Counting the bound states of a Morse-like well

A particle on the line has H = −d²/dx² + V with V = 4e^(−4x) + e^(−3x) − 6e^(−2x) (ħ²/2m = 1). How many levels E₀ < E₁ < … lie below the continuum? Also enclose the highest of them.

Bounds are rounded outwards (lower ones down, upper ones up). Gaps and percentages come from the rounded numbers as printed.

Put y = e^(−x) > 0, so that y′ = −y and V = 4y⁴ + y³ − 6y². The continuum starts at 0, which is also the min–max value of any level that doesn't exist.

The Morse potential V₀ = 4y² − 6y has levels eₙ = −(1 − n)² for n < 1, and a continuum from 0. Since
  V − V₀ = 4y⁴ + y³ − 10y² + 6y = y(y − 1)²(4y + 5) + 4y(y − 1/2)² ≥ 0
min–max gives E₁ ≥ 0. So there is at most one level.

Take ψ = (1 + 6y)φ with φ = y^(1/4) e^(−3y), so that ψ′/φ = 18y² − 9y/2 − 1/4. Averaging over the normalized φ², ⟨yⁿ⁺¹⟩/⟨yⁿ⟩ = (2n + 1)/12, so ⟨y⟩ = 1/12, ⟨y²⟩ = 1/48, ⟨y³⟩ = 5/576, ⟨y⁴⟩ = 35/6912, ⟨y⁵⟩ = 35/9216 and ⟨y⁶⟩ = 385/110592. Then
  norm = ⟨36y² + 12y + 1⟩ = 3/4 + 1 + 1 = 11/4
  kinetic = ⟨324y⁴ − 162y³ + 45y²/4 + 9y/4 + 1/16⟩ = 105/64 − 45/32 + 15/64 + 3/16 + 1/16 = 23/32
  potential = ⟨144y⁶ + 84y⁵ − 200y⁴ − 71y³ − 6y²⟩ = 385/768 + 245/768 − 875/864 − 355/576 − 1/8 = −3227/3456
and E₀ ≤ (23/32 − 3227/3456)/(11/4) = −743/9504 < −0.078. That is below 0, so the count is exactly one.

For real W(x), integrating ‖ψ′ + Wψ‖² by parts gives H = A†A + U, with A = d/dx + W and U = V + W′ − W². As A†A ≥ 0, E₀ ≥ inf U, and a number lies under U if the difference can be written with no negative term. With W = ky² + by + a, U = (4 − k²)y⁴ + (1 − 2bk)y³ − (2ak + b² + 2k + 6)y² − (2ab + b)y − a², and inf U is largest near a = 0.342, b = −0.119 and k = −2.00. For W = −2y² − 49y/400 + 17/50,
  W′ = 4y² + 49y/400 and W² = 4y⁴ + 49y³/100 − 215199y²/160000 − 833y/10000 + 289/2500
  U = 51y³/100 − 104801y²/160000 + 1029y/5000 − 289/2500
  U + 3/25 = (y − 2/3)²(51y/100 + 7/10000) + (3887/160000)(y − 16/39)² ≥ 0
so E₀ ≥ −3/25 = −0.12.

So −0.120 ≤ E₀ ≤ −0.078, a gap of 41% of its binding energy. Numerically (uncertified) E₀ ≈ −0.1013. On the same scale the lower bound misses it by 18%, and the upper by 23%.